A one-dimensional mixture of two Bose gases and one Fermi gas with contact repulsion

Spinless particles fill an infinite line, with ħ = 1, total density 1 and pair potentials λc δ(x − x′). We bound the ground-state energy per particle, E, at λ = 0.02, 0.1, 1 and 5.

Species | Density | Mass | c with A | c with B | c with C
A (boson) | 0.4 | 1 | 4 | 3 | 0
B (boson) | 0.3 | 1 | 3 | 6 | 1
C (fermion) | 0.3 | 1.25 | 0 | 1 | –

Bounds on E and e(γ) are rounded outwards (lower ones down, upper ones up). Gaps come from the printed numbers.

A Lieb–Liniger gas of density n, inverse mass μ and coupling g has the energy density μn³e(γ)/2, with γ = g/(μn). Here e rises from γ at weak coupling to π²/3, and is enclosed from its integral equation, at the unrounded γ. The lowest state of any symmetry is bosonic, so this is a lower bound for any set of species that share μ and g. Split H into such pieces, where the μ's of those that hold a species add to at most its 1/mass, and the g's of those that hold a pair to at most its λc. The pieces' energies add to a lower bound. Like fermions never meet, so their coupling counts as ∞.

λ | Piece | n | μ | g | γ | e(γ) ≥ | Energy
0.02 | AB | 0.7 | 0.73 | 0.06 | 0.117 | 0.10123 | 0.012673
0.02 | BC | 0.6 | 0.014 | 0.02 | 2.38 | 1.1753 | 0.001777
0.02 | A | 0.4 | 0.27 | 0.02 | 0.185 | 0.15357 | 0.001327
0.02 | B | 0.3 | 0.256 | 0.04 | 0.521 | 0.37868 | 0.001309
0.02 | C | 0.3 | 0.786 | ∞ | ∞ | 3.2898 | 0.034908
So E ≥ 0.05199.
0.1 | AB | 0.7 | 0.73 | 0.3 | 0.587 | 0.4182 | 0.05236
0.1 | BC | 0.6 | 0.063 | 0.1 | 2.65 | 1.254 | 0.00853
0.1 | A | 0.4 | 0.27 | 0.1 | 0.926 | 0.6023 | 0.00520
0.1 | B | 0.3 | 0.207 | 0.2 | 3.22 | 1.408 | 0.00393
0.1 | C | 0.3 | 0.737 | ∞ | ∞ | 3.289 | 0.03272
So E ≥ 0.1027.
1 | AB | 0.7 | 0.81 | 3 | 5.29 | 1.815 | 0.2521
1 | BC | 0.6 | 0.19 | 1 | 8.77 | 2.215 | 0.0455
1 | A | 0.4 | 0.19 | 1 | 13.2 | 2.493 | 0.0152
1 | C | 0.3 | 0.61 | ∞ | ∞ | 3.289 | 0.0271
So E ≥ 0.339. Unused coupling: BB 2.
5 | AB | 0.7 | 0.96 | 15 | 22.3 | 2.775 | 0.4569
5 | BC | 0.6 | 0.04 | 5 | 208 | 3.227 | 0.0139
5 | A | 0.4 | 0.04 | 5 | 313 | 3.248 | 0.0042
5 | C | 0.3 | 0.76 | ∞ | ∞ | 3.289 | 0.0337
So E ≥ 0.508. Unused coupling: BB 10.

From above, a group of species shares one Lieb–Liniger wavefunction, with μ averaged over its particles and g over its pairs. Groups that overlap are independent, and add the mean field λc n n′ for each two of their species. Separate domains divide the line; n is then the density inside one, and its energy is weighted by its share.

λ | Group | Domain (share) | n | μ | g | γ | e(γ) ≤ | Energy
0.02 | AB | 1 (1) | 0.7 | 1 | 19/245 | 0.111 | 0.09594 | 0.016454
0.02 | C | 1 (1) | 0.3 | 0.8 | ∞ | ∞ | 3.290 | 0.035532
Mean field adds 0.001800, so E ≤ 0.05379.
0.1 | AB | 1 (1) | 0.7 | 1 | 19/49 | 0.554 | 0.39864 | 0.06837
0.1 | C | 1 (1) | 0.3 | 0.8 | ∞ | ∞ | 3.2899 | 0.03553
Mean field adds 0.00900, so E ≤ 0.1129.
1 | AB | 1 (1) | 0.7 | 1 | 190/49 | 5.54 | 1.854 | 0.3180
1 | C | 1 (1) | 0.3 | 0.8 | ∞ | ∞ | 3.290 | 0.0355
Mean field adds 0.0900, so E ≤ 0.444.
5 | A | 1 (0.6) | 2/3 | 1 | 20 | 30.0 | 2.894 | 0.2572
5 | C | 1 (0.6) | 0.5 | 0.8 | ∞ | ∞ | 3.290 | 0.0987
5 | B | 2 (0.4) | 0.75 | 1 | 30 | 40.0 | 2.985 | 0.2519
So E ≤ 0.608.

Method | λ = 0.02 | λ = 0.1 | λ = 1 | λ = 5
E ≥, pieces of one species (0.1 s per λ) | 0.04488 | 0.0701 | 0.146 | 0.175
E ≥, pieces of up to two species (0.05 s) | 0.05199 | 0.1027 | 0.339 | 0.508
E ≥, pieces of up to three species (0.05 s) | 0.05199 | 0.1027 | 0.339 | 0.508
E ≤, all independent | 0.05389 | 0.1152 | 0.597 | 2.426
E ≤, one group | 1.54624 | 1.5463 | 1.547 | 1.547
E ≤, all apart | 0.14403 | 0.3211 | 0.964 | 1.374
E ≤, best grouping | 0.05379 | 0.1129 | 0.444 | 0.608
best gap/upper bound | 3.3% | 9.0% | 24% | 16%